A moment hierarchy for Fe₈ as a ring of 8 with second-neighbour bonds

All 8 sites are Fe³⁺ (s = 5/2). H = Σ J Sᵢ·Sⱼ over 16 bonds (model values, cm⁻¹):
J = 50 on 1–3, 1–7, 2–4, 2–8, 3–5, 4–6, 5–7, 6–8
J = 10 on 1–2, 1–8, 2–3, 3–4, 4–5, 5–6, 6–7, 7–8
It has 1,679,616 states and 16 site symmetries. Enclose its ground-state energy E₀.

Bounds are rounded outwards (lower ones down, upper ones up). Gaps and percentages come from the printed bounds.

Luttinger–Tisza. The matrix J has det(x − J) = (x + 100)²(x − 80)(x − 120)(x² − 200)². Its lowest eigenvalue is −100 (2-fold), so J + μ ⪰ 0 for μ = 100. Then H + ½Σ μSᵢ² is a sum of squares, and E₀ ≥ −½Σ μ s(s+1) = −½(8×100×8.75) ≥ −3500.0. With s² instead, unentangled states have ⟨H⟩ ≥ −2500.0.

Or split H into solvable pieces and their symmetry images, and add up the minima. S(A) sums the spins on the sites A:
  45 S(1,5)·S(3,7) ≥ −45×5×(5 + 1) = −1350; likewise S(2,6)·S(4,8)
  2.5 S(1,2,3)² ≥ 2.5×(1/2)×(3/2) = 1.875 [8 images]
Pairs in several pieces get their full J: 2×5 = 10 on 1–2; 45 + 5 = 50 on 1–3 (and pairs equivalent by symmetry). Subtract the squares' s(s+1) terms, 60×8.75 = 525. So E₀ ≥ −2×1350 + 8×1.875 − 525 = −3210. Luttinger–Tisza's optimum would make 45 S(1,5)·S(3,7) ≈ −1575, below its minimum.

From above, couple spins of sizes a and b to c (a ⊗ b → c), step by step. In a coupled state Sᵢ acts as gᵢS(A) (projection theorem), with g = 1 at first. Joining A to B adds the energy K times the product S(A)·S(B), where K = Σ J gᵢgⱼ over the bonds between them:
  Align S(1,5) to 5: g = 1/2.
  Align S(2,6) to 5: g = 1/2.
  Align S(3,7) to 5: g = 1/2.
  Align S(4,8) to 5: g = 1/2.
  S(2,6) with S(4,8), 5 ⊗ 5 → 0: product (0 − 30 − 30)/2 = −30, K = 4×50×(1/2)×(1/2) = 50, energy −1500.
  S(1,5) with S(3,7), 5 ⊗ 5 → 0: product (0 − 30 − 30)/2 = −30, K = 4×50×(1/2)×(1/2) = 50, energy −1500.
So E₀ ≤ −2×1500 = −3000, with S = 0.

Matrix-product states of spin 0 keeping 10 and 30 multiplets (0.3 s) certify E₀ ≤ −3001.41 and −3001.41. From below, minimize ⟨H⟩ over moments that obey ⟨O†O⟩ ≥ 0 for O in a growing span of operators, and two commutator conditions that any ground state meets. Quadratics are Sᵢ·Sⱼ, Sᵢ×Sⱼ and the symmetric traceless tensors SᵢᵃSⱼᵇ (also with i = j). Gaps are relative to the best trial energy, −3001.41:
  the identity and the 8 spins, which is Luttinger–Tisza with the best μ (4 moments, <0.1 s): E₀ ≥ −3500.0, gap 17%
  + quadratics on the 16 bonds (37 moments, <0.1 s): E₀ ≥ −3002.5, gap 0.036%
  + quadratics on all 28 pairs (42 moments, <0.1 s): E₀ ≥ −3002.17, gap 0.025%
  + ⟨[H, Sᵢ·Sⱼ×Sₖ]⟩ = 0 (42 moments, <0.1 s): E₀ ≥ −3002.14, gap 0.024%
  + ⟨[O†, [H, O]]⟩ ≥ 0 (42 moments, 0.2 s): E₀ ≥ −3001.77, gap 0.012%
  + Sᵢ(Sⱼ·Sₖ) and Sᵢ·Sⱼ×Sₖ on connected sites (258 moments, 0.4 s): E₀ ≥ −3001.43, gap <0.001%
So −375.179 ≤ E₀/8 ≤ −375.176. Entanglement gains at least −2500 + 3001.41 = 501.41 cm⁻¹, and the enclosure's width, 0.02, is 0.0040% of that.

The quadratics gain 497.83 in reaching −3002.17. That bound falls to −3016.4 (3% of the gain lost) without Sᵢ·Sⱼ, falls to −3379.4 (76% of the gain lost) without Sᵢ×Sⱼ and barely changes without the tensors.

Uncertified mean ⟨Sᵢ·Sⱼ⟩ in the last relaxation (trial state in brackets):
  distance 1: −0.04 (−0.04) on 8 pairs like 1–2, −7.50 (−7.50) on 8 pairs like 1–3
  distance 2: 0.04 (0.04) on 8 pairs like 1–4, 6.24 (6.24) on 4 pairs like 1–5
The pieces' gap of 6.9% arises as the trial state's unrounded correlations give 45 S(1,5)·S(3,7) ≈ −1349.35 against −1350 and 2.5 S(1,2,3)² ≈ 28 against 1.875.

With ⟨H⟩ at most the trial energy, quadratics and commutators certify that in any ground state ⟨Sᵢ·Sⱼ⟩, averaged over the 8 pairs like 1–2, is in [−0.05, −0.03], out of [−8.75, 6.25]. Likewise S(S+1) ≤ 0.1, so the total spin is 0.